The second heavy-hole miniband of a GaAs/AlGaAs superlattice with three layers in 6.7 nm

At zero in-plane momentum, a heavy hole's envelope u(z) has H = −(d/dz) p (d/dz) + V, with p = (38.1/m) meV nm² for a relative mass m. These model layers repeat without end:

layer | material | d (nm) | V (meV) | m
1 | Al0.3Ga0.7As | 2 | 150 | 0.38
2 | GaAs | 3.5 | 0 | 0.35
3 | Al0.1Ga0.9As | 1.2 | 50 | 0.36

Enclose miniband 2 for all Bloch vectors, in meV.

All bounds are rounded outwards (lower ones down, upper ones up). Widths, gaps and percentages come from the printed bounds.

A free (Neumann) cut lets u jump, so it can only lower the levels. A hard (Dirichlet) one forces u = 0, and can only raise them. Neither leaves any dependence on the Bloch vector. Cutting all three interfaces leaves boxes with levels V + p(jπ/d)², from j = 0 if free and j = 1 if hard. Here p ≈ 100.26, 108.857, 105.833 and pπ²/d² ≈ 247.4, 87.70, 725.4. Rounded outwards, the free levels start 0, 50, 87 and the hard ones 88, 351, 398.

Each level is certified by a count. A layer's solution with end values u and w gives ⟨H − E⟩ = a(u² + w²) − 2buw, where q = √(|E − V|/p), a = pq cot qd and b = pq/sin qd (hyperbolic if E < V). Adding these forms gives an exact Schur complement, a cyclic matrix in which neighbouring interfaces couple by −b (the last by +b if u is antiperiodic). So the levels below E number Σ ⌊qd/π⌋, over layers with E > V, plus that matrix's negative pivots (Wittrick–Williams).

By Floquet theory the bottom of miniband 2 is the second antiperiodic level. At E = 99.3, with p and q unrounded in the later columns:

layer | E − V | q | qd | a | b
1 | −50.7 | 0.7111 | 1.422 | 80.10 | 36.52
2 | 99.3 | 0.9551 | 3.343 | 509.66 | −520.15
3 | 49.3 | 0.6825 | 0.819 | 67.53 | 98.88

From the interface before layer 1, the diagonal is 147.63, 589.76, 577.19 and the corner entry 98.88. These rounded entries have pivots 148, 581, 0.22, of the same signs as the exact ones, so the count is 1 + 0 = 1 and the bottom is above 99.3.

The top of miniband 2 is the second periodic level. At E = 126.4:

layer | E − V | q | qd | a | b
1 | −23.6 | 0.4852 | 0.970 | 64.958 | 43.051
2 | 126.4 | 1.0776 | 3.771 | 160.916 | −199.132
3 | 76.4 | 0.8496 | 1.020 | 55.283 | 105.555

From the interface before layer 1, the diagonal is 120.241, 225.874, 216.199 and the corner entry −105.555. These rounded entries have pivots 120, 210, −0.15, of the same signs as the exact ones, so the count is 1 + 1 = 2 and the top is below 126.4.

Bisecting on the same count gives the levels for each choice of cut:

cut at | bottom ≥ | top ≤ | excess over the last row's width | time
every interface | 50 | 351 | 1014% | –
middle of layer 1 only | 99.33 | 126.56 | 0.78% | 60 ms on average
middle of layer 2 only | 38 | 141 | 281% | –
middle of layer 3 only | 98.5 | 158.9 | 124% | –
no cut | 99.34 | 126.36 | – | 36 ms

With no cut, the bottom is also at most 99.35 and the top at least 126.35, so the width lies in [27.00, 27.02]. Miniband 1 ends in [33.68, 33.69], so the gap below lies in [65.65, 65.67]. Miniband 3 starts in [178.69, 178.70], so the gap above lies in [52.33, 52.35].